Handy–Bessis bounds for the potential 0.25x⁶ − 0.25x⁴ on x > 0

A particle is held in x > 0 by a hard wall, where ψ = 0. It has H = ½p² + V, with V = 0.25x⁶ − 0.25x⁴ and ħ = m = 1. Bound the lowest level, E₀.

Bounds, including derived ones, are rounded outwards (lower ones down, upper ones up). Widths come from the printed numbers.

The lowest state has no node, so μₜ = ∫xᵗψ dx are the moments of a positive measure. For a test function h, (H − E)h = R with
  R = −0.5h″ + (0.25x⁶ − 0.25x⁴ − E)h.
At E = E₀, ∫Rψ dx = −σh(0), where σ = 0.5|ψ′| at x = 0. Taking h = xᵗ gives
  0.25μₜ₊₆ − 0.25μₜ₊₄ − Eμₜ − 0.5t(t − 1)μₜ₋₂ + σδₜ₀ = 0
With μ₀ = 1, in terms of E, μ₁, μ₂, μ₃, μ₄, μ₅ and μ₆,
  σ = E + 0.25μ₄ − 0.25μ₆
  μ₇ = 4Eμ₁ + μ₅
  μ₈ = 4 + 4Eμ₂ + μ₆
  μ₉ = 12μ₁ + 4Eμ₁ + 4Eμ₃ + μ₅

Their Hankel matrix must be positive, also when weighted by x. For instance,
  μ₅μ₇ − μ₆² = 4Eμ₁μ₅ + μ₅² − μ₆² ≥ 0
  μ₆μ₈ − μ₇² = 4μ₆ − 16E²μ₁² − 8Eμ₁μ₅ + 4Eμ₂μ₆ − μ₅² + μ₆² ≥ 0
Where that fails, some h has R > 0 and is not negative at a wall, which the integral above forbids at E₀. At E = 1.2,
  h = x⁴ − 3x³ − x² + 6.3x + 0.01
  h″ = 12x² − 18x − 2
  R = 0.25x¹⁰ − 0.75x⁹ − 0.5x⁸ + 2.325x⁷ + 0.2525x⁶ − 1.575x⁵ − 1.2025x⁴ + 3.6x³ − 4.8x² + 1.44x + 0.988
R is positive for x > 0, with minimum 0.018 at x ≈ 1.04. As h > 0 too, the local energy E + R/h exceeds E, and E₀ > 1.2 (Barta).
At E = 1.65,
  h = x⁶ − 5.3x⁵ + 7x⁴ + 2x³ − 0.7x² − 10x + 0.05
  h″ = 30x⁴ − 106x³ + 84x² + 12x − 1.4
  R = 0.25x¹² − 1.325x¹¹ + 1.5x¹⁰ + 1.825x⁹ − 1.925x⁸ − 3x⁷ − 1.4625x⁶ + 11.245x⁵ − 26.5625x⁴ + 49.7x³ − 40.845x² + 10.5x + 0.6175
R is positive for x > 0, with minimum 0.066 at x ≈ 0.734. Here h(0) = 0.05, and h changes sign at x ≈ 0.00500 and 2.13. Kept only where h < 0, so that hR < 0, the test function is a trial state of energy below E, so E₀ < 1.65.
The table has the best bounds found as more moments are used, each with an exactly checked h. Diagonalization guides the search for E. The interval's width is relative to the first excitation energy, E₁ − E₀ ≈ 4.06.

moments up to | matrix size | E₀ | width | seconds
x⁶ | 4 | ≥ −0.1 | — | 0.04
x⁸ | 5 | ≥ −0.1 | — | 0.04
x¹⁰ | 6 | ≥ 1.28 | — | 0.05
x¹² | 7 | [1.32, 1.62] | 0.074 | 0.06
x¹⁴ | 8 | [1.476, 1.564] | 0.022 | 0.07
x¹⁶ | 9 | [1.505, 1.529] | 0.0059 | 0.07
x²⁰ | 11 | [1.51459, 1.5161] | 3.7×10⁻⁴ | 0.1
x²⁴ | 13 | [1.515003, 1.51509] | 2.1×10⁻⁵ | 0.1
x²⁸ | 15 | [1.5150169, 1.5150209] | 9.9×10⁻⁷ | 0.2
x³² | 17 | [1.51501791, 1.51501808] | 4.2×10⁻⁸ | 0.3

With moments up to x¹²: without the matrix weighted by x, only E₀ ≥ 0.3 is found. Any positive factor may multiply both the measure and the test function, which changes the recursion. With moments up to x¹², and factors scaled to the diagonalized state's size:

factor | E₀ | width
exp(−0.7x) | [1.38, 1.79] | 0.10
exp(−2x) | [1.30, 2.1] | 0.20
exp(−4x) | [1.14, 1.88] | 0.18
exp(−0.3x²) | [1.44, 1.72] | 0.069
exp(−0.8x²) | [1.38, 1.59] | 0.052
exp(−2x²) | [1.32, 2.1] | 0.19

With the factor exp(−0.8x²),
  R = −0.5h″ + 1.6xh′ + (0.25x⁶ − 0.25x⁴ − 1.28x² + 0.8 − E)h
  0.25μₜ₊₆ − 0.25μₜ₊₄ − 1.28μₜ₊₂ + [0.8(2t + 1) − E]μₜ − 0.5t(t − 1)μₜ₋₂ + σδₜ₀ = 0
At E = 1.5,
  h = x⁸ − 3x⁷ − x⁶ + 9x⁵ − 12x⁴ + 11.85x³ − 2.35x² + 15.55x + 0.006
  h′ = 8x⁷ − 21x⁶ − 6x⁵ + 45x⁴ − 48x³ + 35.55x² − 4.7x + 15.55
  h″ = 56x⁶ − 126x⁵ − 30x⁴ + 180x³ − 144x² + 71.1x − 4.7
  R = 0.25x¹⁴ − 0.75x¹³ − 0.5x¹² + 3x¹¹ − 4.03x¹⁰ + 4.5525x⁹ + 15.7925x⁸ − 42.095x⁷ − 20.951x⁶ + 109.6445x⁵ − 50.3935x⁴ − 61.319x³ + 66.11732x² − 21.555x + 2.3458
R is positive for x > 0, with minimum 0.0090 at x ≈ 0.296. Also h > 0, so E₀ > 1.5.
At E = 1.6,
  h = x⁶ + 50x⁵ − 80x⁴ + 3x³ − 16x² − 175x + 0.2
  h′ = 6x⁵ + 250x⁴ − 320x³ + 9x² − 32x − 175
  h″ = 30x⁴ + 1000x³ − 960x² + 18x − 32
  R = 0.25x¹² + 12.5x¹¹ − 20.25x¹⁰ − 11.75x⁹ + 14.72x⁸ − 108.5x⁷ + 115.25x⁶ + 399.91x⁵ − 442.57x⁴ − 264x³ + 441.344x² − 149x + 15.84
R is positive for x > 0, with minimum 0.43 at x ≈ 0.866. Here h(0) = 0.2, and h changes sign at x ≈ 0.00114 and 2.00, so E₀ < 1.6.

moments up to | E₀ with this factor | width | seconds
x⁶ | ≥ −0.9 | — | 0.04
x⁸ | ≥ 0.7 | — | 0.05
x¹⁰ | [1.16, 1.81] | 0.16 | 0.06
x¹² | [1.38, 1.59] | 0.052 | 0.06
x¹⁴ | [1.505, 1.556] | 0.013 | 0.08
x¹⁶ | [1.505, 1.5173] | 0.0030 | 0.09
x²⁰ | [1.51483, 1.51535] | 1.3×10⁻⁴ | 0.1
x²⁴ | [1.5150138, 1.515039] | 6.2×10⁻⁶ | 0.2
x²⁸ | [1.5150174, 1.51501845] | 2.6×10⁻⁷ | 0.3

Together, these bounds put E₀ in [1.51501791, 1.51501808].

Let E* be the lowest level for V = 0.25x⁶ − 0.125x⁴. With test functions exp(−0.8x²) h,
  R = −0.5h″ + 1.6xh′ + (0.25x⁶ − 0.125x⁴ − 1.28x² + 0.8 − E)h
  0.25μₜ₊₆ − 0.125μₜ₊₄ − 1.28μₜ₊₂ + [0.8(2t + 1) − E]μₜ − 0.5t(t − 1)μₜ₋₂ + σδₜ₀ = 0
  σ = −0.8 + E + 1.28μ₂ + 0.125μ₄ − 0.25μ₆
  μ₇ = −9.6μ₁ + 4Eμ₁ + 5.12μ₃ + 0.5μ₅
  μ₈ = 4 − 16μ₂ + 4Eμ₂ + 5.12μ₄ + 0.5μ₆
At E = 1.54,
  h = x⁶ − 5x⁵ + 6x⁴ − x² + 8.8x + 0.02
  h′ = 6x⁵ − 25x⁴ + 24x³ − 2x + 8.8
  h″ = 30x⁴ − 100x³ + 72x² − 2
  R = 0.25x¹² − 1.25x¹¹ + 1.375x¹⁰ + 0.625x⁹ − 2.28x⁸ + 8.6x⁷ + 1.31x⁶ − 37.4x⁵ + 20.2375x⁴ + 38.736x³ − 38.4856x² + 7.568x + 0.9852
R is positive for x > 0, with minimum 0.021 at x ≈ 0.627. Also h > 0, so E* > 1.54.
At E = 2,
  h = x⁴ − 1.3x³ − 0.4x² − 2.5x + 0.02
  h′ = 4x³ − 3.9x² − 0.8x − 2.5
  h″ = 12x² − 7.8x − 0.8
  R = 0.25x¹⁰ − 0.325x⁹ − 0.225x⁸ − 0.4625x⁷ − 1.225x⁶ + 1.9765x⁵ + 5.7095x⁴ − 1.48x³ − 6.8256x² + 2.9x + 0.376
R is positive for x > 0, with minimum 0.048 at x ≈ 0.733. Here h(0) = 0.02, and h changes sign at x ≈ 0.00799 and 2.07, so E* < 2.
Moments up to x²⁸ put E* in [1.67879789, 1.67879857], and E* − E₀ in [0.16377981, 0.16378066].